Two unequal rooms joined by two doors

The hard box 0 < x < 14, 0 < y < 7 has a thin hard wall at x = 8, open for 0 < y < 1 and 3 < y < 6. Bound the lowest levels of the continuum −∇².

Bounds, including those on the lowest level's shift, are rounded outwards (lower ones down, upper ones up). Gaps, percentages and the shift come from the printed numbers.

Without the wall, the first levels are 5π²/196 = 0.2518 and 2π²/49 = 0.4028. With the doors shut, the first is 113π²/3136 = 0.355633. At energy E, the mode sin qy with q = mπ/7 has κ = √(q² − E), and with unit value at the wall and zero at both ends, its slope drops there by D = κ(coth 8κ + coth 6κ).

Weinstein's method lowers the levels by relaxing ψ = 0 on the wall to the single condition ∫gψ dy = 0. Take g = 2 on (1, 1.25), 3 on (1.25, 2.75), 12 on (2.75, 3), 8 on (6, 6.25) and 1 on (6.25, 7), so that G = ∫g sin qy dy = [2 cos(q) + cos(5q/4) + 9 cos(11q/4) − 12 cos(3q) + 8 cos(6q) − 7 cos(25q/4) − cos(7q)]/q. At E = 0.33:

m | κ | D | G | G²/D ≤
1 | 0.35858i | −1.516 | 7.465 | −36.75
2 | 0.6897 | 1.380 | 4.424 | 14.19
3 | 1.2177 | 2.435 | 2.331 | 2.24
4 | 1.701 | 3.402 | −6.064 | 10.81
5 | 2.169 | 4.338 | 0.5103 | 0.07
6 | 2.631 | 5.262 | −0.510 | 0.05
7 | 3.0886 | 6.177 | 2.222 | 0.80
8 | 3.544 | 7.088 | −2.608 | 0.96
9 | 3.998 | 7.996 | −2.894 | 1.05
10 | 4.451 | 8.902 | 1.264 | 0.18

The later terms add at most 4.88, for a total of at most −1.52. A negative total means that the constraint removes the one level below E, so λ₁ ≥ 0.33. From above, let ψ solve −∇²ψ = Eψ in each room. Across the doors it is piecewise linear, with 0 at the ends and 0 at 0.5, 5 at 3.5, 6 at 4.5 and 4 at 5.5. Its transform is F = [−10 sin(3q) + 9 sin(7q/2) + 3 sin(9q/2) + 6 sin(11q/2) − 8 sin(6q)]/q². At E = 0.335:

m | κ | D | F | F²D ≤
1 | 0.365485i | −1.914 | 11.039 | −233.2
2 | 0.6861 | 1.373 | −7.7937 | 83.4
3 | 1.2156 | 2.431 | −2.341 | 13.4
4 | 1.6993 | 3.399 | 4.946 | 83.2
5 | 2.168 | 4.336 | −0.953 | 4.0
6 | 2.630 | 5.260 | −0.398 | 0.9
7 | 3.088 | 6.176 | −1.216 | 9.2
8 | 3.5434 | 7.087 | 0.750 | 4.0
9 | 3.9975 | 7.995 | 1.004 | 8.1
10 | 4.4505 | 8.901 | −0.759 | 5.2

The later terms add at most 20.6, for a total of at most −1.2. This has the sign of ∫|∇ψ|² − Eψ², so λ₁ ≤ 0.335. With several functions of each kind the sums become matrices, whose negative eigenvalues count the levels. The first row below starts afresh, with a constant g on each piece of wall and a single hat function in each door, and later rows subdivide these, most finely near the wall's tips.

functions g, ψ | λ₁ | λ₂ | λ₃ | λ₄ | λ₁'s gap/shift | time
2, 2 | 0.323 to 0.340 | 0.429 to 0.447 | 0.710 to 0.754 | 0.938 to 0.950 | 73% | 0.1 s
9, 7 | 0.3312 to 0.3338 | 0.4365 to 0.4392 | 0.7297 to 0.7361 | 0.9424 to 0.9442 | 11% | 0.1 s
16, 16 | 0.33211 to 0.33274 | 0.4374 to 0.4381 | 0.7319 to 0.7336 | 0.9430 to 0.9435 | 2.7% | 0.2 s
33, 35 | 0.332380 to 0.332433 | 0.4376 to 0.4378 | 0.7325 to 0.7328 | 0.9431 to 0.9433 | 0.23% | 0.3 s

The shift of λ₁ from the shut room is 0.02320 to 0.02326, and the table divides by the first. That is 22% of what removing the wall would give, with 57% of it open.